A lower bound from overlapping impurity models for an acyclic C₁₄H₁₆ non-Kekulé diradical in the Hubbard model

The molecule is C₁₄H₁₆, with the SMILES [CH2]C(C=C)=CC=CC=CC([CH2])=CC=C. Its 14 carbons, numbered in that order, have one π orbital each, and the 13 bonds are 1–2–3–4, 5–6–…–11, 12–13–14, 2–5 and 10–12. The Hamiltonian is H = −t Σ hᵢⱼ + U Σ nᵢ↑nᵢ↓, where hᵢⱼ = Σσ (c†ᵢσ cⱼσ + h.c.) hops along a bond. Here t = 1 and U = 2, so energies are in units of t.

We bound E₀, the lowest energy of this finite lattice model with 14 π electrons, by writing H as small impurity models plus free electrons.

Bounds are rounded outwards (lower ones down, upper ones up). Gaps and their percentages come from the printed numbers.

The Hückel levels are ±2.053, ±1.950, ±1.564, ±1.209, ±0.868, ±0.570 and 0 (twice), so 14 free electrons leave an open shell, with two in the two orbitals at 0. The best determinant found, with Sᶻ = 1, gives −10.029 and a matrix-product state of bond dimension 320 gives E₀ ≤ −10.875. The difference, 0.846, serves as the correlation energy.

Let P be the spin-summed density matrix of free electrons at a temperature τ. For τ = 0.5, the best of seven tried for single atoms, the chemical potential is 0.00 and the occupations, each rounded from its full value, are 1.97, 1.96, 1.92, 1.84, 1.70, 1.52, 1.00 (×2), 0.48, 0.30, 0.16, 0.08, 0.04 and 0.03. In P, atom i is tied to just one other orbital, its bath fᵢ ∝ Σ Pᵢⱼcⱼ over j ≠ i. Since 2n↑n↓ = (n − 1)² + (n − 1), we take from H, for each atom, the two-orbital piece (nᵢ − 1)² − vΣσ(c†ᵢσfᵢσ + h.c.), with fᵢ normalized. What remains has no interaction, and the lowest energies of all the parts add up to a lower bound, although the fᵢ overlap. A piece's lowest energy is 0.5 − √(0.25 + 4v²). Below, fᵢ is row i of 100P, rounded and without its smallest entries; v is tuned; and the slack is the piece's mean in the trial state less its bound.

atom | fᵢ ∝ | v | energy ≥ | slack
1 | 58c₂ − 12c₄ − 10c₆ | 0.23 | −0.1795 | 0.089
2 | 58c₁ + 48c₅ + 46c₃ − 8c₇ | 0.69 | −0.9678 | 0.075
3 | 67c₄ + 46c₂ − 7c₆ | 0.53 | −0.6721 | 0.043
4 | 67c₃ − 12c₁ − 9c₅ | 0.43 | −0.4948 | 0.028
5 | 58c₆ + 48c₂ − 10c₈ − 9c₄ | 0.39 | −0.4265 | 0.112
6 | 58c₅ + 56c₇ − 10c₁ − 10c₉ − 7c₃ | 0.58 | −0.7632 | 0.067
7 | 56c₆ + 56c₈ − 8c₂ − 8c₁₀ | 0.42 | −0.4776 | 0.118
8 | 58c₉ + 56c₇ − 10c₅ − 10c₁₁ − 8c₁₂ | 0.57 | −0.7449 | 0.065
9 | 58c₈ + 48c₁₀ − 10c₆ − 7c₁₃ | 0.38 | −0.4098 | 0.117
10 | 58c₁₁ + 48c₉ + 48c₁₂ − 9c₁₄ − 8c₇ | 0.78 | −1.1382 | 0.067
11 | 58c₁₀ − 10c₈ − 9c₁₃ | 0.24 | −0.1932 | 0.105
12 | 55c₁₃ + 48c₁₀ − 8c₈ | 0.34 | −0.3441 | 0.136
13 | 65c₁₄ + 55c₁₂ − 9c₁₁ − 7c₉ | 0.8 | −1.1764 | 0.055
14 | 65c₁₃ − 9c₁₀ | 0.28 | −0.2508 | 0.092

The 14 pieces add up to at least −8.2389. H's one-body matrix less theirs has eigenvalues e = ±0.8429, ±0.6807, ±0.3608, ±0.1046, ±0.0207, ±0.0018 and 0 (twice), and the remainder is Σ e(n − 1) over those orbitals. With 14 electrons Σ e(n − 1) is at least −4.023, so E₀ ≥ −4.023 − 8.2389 = −12.2619. The 14 pieces' slacks add up to 1.169, which is 84% of the 1.3869 between this and the upper bound.

With P unrounded, τ sets how far the baths reach. A piece can also be a bond with its baths (orthogonalized to it and each other), any one-body terms and tuned shares of U. Each bound is found and verified in about 0.2 s for atoms and 1.0 s for bonds, and gaps are shares of the correlation energy.

τ | neighbours' share of Σ Pᵢⱼ², i ≠ j | E₀ ≥ from 14 atoms | gap | E₀ ≥ from 13 bonds | gap
0.1 | 91% | −12.533 | 196% | −11.639 | 90%
0.2 | 92% | −12.441 | 185% | −11.591 | 85%
0.3 | 94% | −12.328 | 172% | −11.509 | 75%
0.5 | 97% | −12.266 | 164% | −11.372 | 59%
0.7 | 99% | −12.334 | 172% | −11.321 | 53%
1 | 99.6% | −12.465 | 188% | −11.357 | 57%
2 | >99.9% | −12.657 | 211% | −11.446 | 67%

At τ = 0.7, the 14 connected triples with their baths (up to six orbitals, 42 s) give E₀ ≥ −11.131, a gap of 30%. Without baths, the bounds and gaps are −16.426 (656%) for atoms, −14.445 (422%) for bonds, −12.491 (191%) for triples and −11.481 (72%) for connected sets of four. At best, −11.131 ≤ E₀ ≤ −10.875. At other U, the best of those temperatures give:

U | best determinant | E₀ ≤ | τ | E₀ ≥ from atoms | gap | τ | E₀ ≥ from bonds | gap
0.5 | −14.760 | −14.823 | 0.1 | −15.198 | 595% | 0.2 | −14.961 | 219%
1 | −13.116 | −13.365 | 0.2 | −14.109 | 299% | 0.5 | −13.641 | 111%
4 | −6.065 | −7.448 | 1 | −9.428 | 143% | 1 | −7.990 | 39%
8 | −3.195 | −4.267 | 2 | −5.962 | 158% | 2 | −4.676 | 38%